TE gap above band 1 of a hexagonal photonic crystal of round holes, with plane group p6mm

Light in the plane of an infinite crystal obeys −∇·(∇H/ε) = (2πν)² H, for the field perpendicular to the plane, where ν is 1 over the vacuum wavelength. The cell is spanned by two unit vectors 120° apart. With centres in fractional coordinates, ε = 2 in a disc of radius 0.37 centred at (0, 0); and ε = 12 elsewhere. Bound max ν₁(k) and min ν₂(k) over the Brillouin zone.

Bounds, including that on |k|, are rounded outwards (lower ones down, upper ones up). So are the percentages that bound gap/midgap, which come from the printed bounds on ν.

Wave vectors are listed in the reciprocal basis, so exp(2πi G·r) is periodic for integers G = (h, j), and |G|² = (4/3)[h² + hj + j²]. The discs fill f = π×0.37²/(√3/2) ≈ 0.4966 of the cell. So 1/ε has mean 0.2903 and Fourier coefficients (5/12) × f F S, where F = 2J₁(x)/x at x = 2π|G| × radius, and S is the mean of exp(−2πi G·r) over the centres. These are the first few, with each entry calculated from unrounded values:

G | G² | x | F | S | coefficient
(1, 0) | 4/3 | 2.68 | 0.333 | 1 | 0.0688
(1, 1) | 4 | 4.65 | −0.115 | 1 | −0.0239
(2, 0) | 16/3 | 5.37 | −0.129 | 1 | −0.0267
(2, 1) | 28/3 | 7.10 | 0.007 | 1 | 0.0015
(3, 0) | 12 | 8.05 | 0.060 | 1 | 0.0124
(2, 2) | 16 | 9.30 | 0.043 | 1 | 0.0089
(3, 1) | 52/3 | 9.68 | 0.025 | 1 | 0.0052

Write [g] for a function's matrix in the kept plane waves. Ritz's method, with [1/ε], gives upper bounds. By Cauchy–Schwarz, multiplication by a positive g is at least the operator that is [1/g]⁻¹ on those waves and 0 on the rest. Apply that to g = 1/ε − 1/c, with a constant c > 12. The omitted waves then decouple and see ε = c. So replacing [1/ε] by 1/c + [1/g]⁻¹ gives lower bounds, so long as each omitted wave has |k + G|² ≥ cν².

For example, at k = (1/2, 0) keep the two waves with |k + G|² = 1/3, the next having 1. The better standing wave puts 0.4966 − 0.1651 of its squared gradient in the discs, so ν₁² ≤ (1/3)×(0.3315/2 + 0.6685/12), or ν₁ ≤ 0.272. For ν = 0.186, c ≈ 28.91, and the replacement's smaller eigenvalue is 1/c + 1/(0.3315×2.1486 + 0.6685×20.516) ≈ 0.1039, at least ν²/|k|² ≈ 0.1038. So ν₁ ≥ 0.186 there.

Symmetry and time reversal leave 1/12 of the zone, a triangle with corners Γ = (0, 0), M = (1/2, 0) and K = (1/3, 1/3). There |k| ≤ 0.667, so c = (least omitted |G| − 0.667)²/0.45², rounded down, serves up to ν = 0.45. The usual inverse rule, [ε]⁻¹, is the limit c → ∞, which has no such guarantee. Where a coarse search puts the edges:

waves | next G² | c | ν₁ at K | ν₂ at M | ν₂ by the inverse rule | time
19 | 28/3 | 28.1 | [0.220, 0.249] | [0.288, 0.334] | 0.2982 | 6 ms
61 | 76/3 | 94.1 | [0.2237, 0.2328] | [0.299, 0.318] | 0.3009 | 9 ms
199 | 76 | 320 | [0.2242, 0.2289] | [0.3023, 0.3115] | 0.3025 | 62 ms
595 | 676/3 | 1016 | [0.2244, 0.2270] | [0.3033, 0.3086] | 0.3034 | 0.8 s

With 595 waves, the symmetry points and corners have:

k | vacuum ν² | ν₁ | ν₂
Γ | 0, 4/3 (×6) | [0.000, 0.001] | [0.416, 0.425]
M | 1/3 (×2) | [0.201, 0.204] | [0.303, 0.309]
K | 4/9 (×3) | [0.224, 0.227] | [0.326, 0.332]

The quadratic form is convex in k. So on a triangle, the top Ritz value in the centre's lowest state is greatest at a corner, and bounds ν₁ from above. Five triangles give ν₁ ≤ 0.2597:

corners | its ν there
Γ, (1/4, 0), (1/6, 1/6) | 0.0699, 0.1270, 0.1487
(1/6, 1/6), (1/3, 1/12), (1/4, 1/4) | 0.1461, 0.1828, 0.2049
(1/4, 0), M, (1/6, 1/6) | 0.1307, 0.2432, 0.1516
(1/4, 1/4), (1/3, 1/12), K | 0.2021, 0.1955, 0.2557
(1/3, 1/12), M, K | 0.1973, 0.2188, 0.2597

For ν₂, take the lower-bound form, replace it by its tangent in k at the centre, and add a large penalty, of rank one, on its own lowest state there. The least eigenvalue is then at most ν₂², and concave in k, so it's least at a corner. Five triangles give ν₂ ≥ 0.2818:

corners | its ν there
Γ, (1/4, 0), (1/6, 1/6) | 0.4126, 0.3743, 0.3770
(1/6, 1/6), M, K | 0.3635, 0.2818, 0.2915
(1/4, 0), (1/3, 1/12), (1/6, 1/6) | 0.3754, 0.3274, 0.3785
(1/4, 0), (3/8, 0), (1/3, 1/12) | 0.3741, 0.3292, 0.3300
(3/8, 0), M, (1/3, 1/12) | 0.3286, 0.2901, 0.3294

Now bisect the worst cell repeatedly, each half keeping its parent's bound if that is better.

triangles | max ν₁ ≤ | min ν₂ ≥ | gap/midgap ≥ | time
1 + 1 | 0.2897 | 0.2495 | not proved | 0.4 s
5 + 5 | 0.2597 | 0.2818 | 8.1% | 2.3 s
20 + 20 | 0.2276 | 0.3027 | 28.3% | 9.0 s
80 + 80 | 0.2270 | 0.3033 | 28.7% | 36 s

So 0.2270 < ν < 0.3033 has no TE mode. Conversely ν₁ ≥ 0.2244 at K and ν₂ ≤ 0.3086 at M, which encloses both edges and limits the ratio to 31.6%. Before rounding, the cutoff's uncertainty in those two levels makes up nearly all of the enclosures' combined width. Those two Ritz states hold 91% and 40% of their electric energy where ε = 12.

TM modes fill this gap: band 2 runs from below 0.222 at K to above 0.347 at Γ.

With 301 waves and other sizes:

radius | max ν₁ | min ν₂
0.31 | [0.207, 0.210] | [0.256, 0.263]
0.35 | [0.217, 0.221] | [0.286, 0.294]
0.39 | [0.233, 0.239] | [0.319, 0.327]
0.43 | [0.259, 0.269] | [0.351, 0.359]

Raising ε anywhere lowers every frequency, so 0.239 < ν < 0.286 stays free of TE modes even if each radius errs independently by up to 0.02.